Onsager's bound for 28 line charges in a round harmonic trap

28 classical line charges (or point vortices) move in a plane: 3 of kind A (charge q = 1, stiffness s = 1) and 25 of kind B (charge q = 1, stiffness s = 6). A pair at distance r has the energy −qq′ ln r, and the trap gives each particle qsρ²/2, where ρ is its distance from the centre. Enclose the lowest energy E₀.

Bounds are rounded outwards (lower ones down, upper ones up). Percentage gaps come from the printed bounds.

Onsager's idea is to smear each charge over a disc of radius a. By Newton's theorem that can only lower the repulsions, and it adds the self-energy q²(1/8 − ½ ln a). The result is a charged fluid, whose energy is convex in its density, so it can't lie below the fluid's equilibrium.

The fluid. A layer that encloses the charge y balances at ρ² = y/s, and adds (y/2)(1 − ln(y/s)) per unit charge, whose integral is y²(3/8 − ¼ ln(y/s)). Stiffer kinds lie inside, with empty gaps between them.
kind | y | ρ | energy
B | 0 to 25 | 0 to 2.041 | 11.39
A | 25 to 28 | 5 to 5.292 | −90.54
The total is −79.15.

Smearing also raises a particle's trap energy by (1/4)qsa². The two costs are least at a² = q/s, when the disc has the fluid's density, and then total q²(3/8 − ½ ln a). The table uses the unrounded a.
kind | a | cost each | cost in all
A | 1 | 0.375 | 1.13
B | 0.4082 | 0.82294 | 20.57
Subtracting 21.70 gives E₀ ≥ −100.85.

The best of 300 numerical descents gives −100.85 ≤ E₀ ≤ −98.72. Its particles lie at these ρ:
kind | fluid | crystal | 2a | median distance to the nearest particle of any kind
A | 5.00–5.29 | 3 at 5.10 | 2.00 | 3.46
B | 0.00–2.04 | 3 at 0.42–0.43, 8 at 0.97–1.11, 14 at 1.67–1.74 | 0.82 | 0.70

Overlapping discs account for 1.0% of the gap (uncertified, from unrounded values): 42 BB pairs within 0.82, the closest at 0.68. The rest is the smeared crystal's energy above the fluid's. Relative to Σq² = 28, the gap is 7.6%. Other shapes, each at its best size, do no better:
smearing | lower bound | gap
hollow rings | −102.21 | 12%
Gaussian clouds | −101.39 | 9.5%
discs of one radius, 0.428 | −101.54 | 10%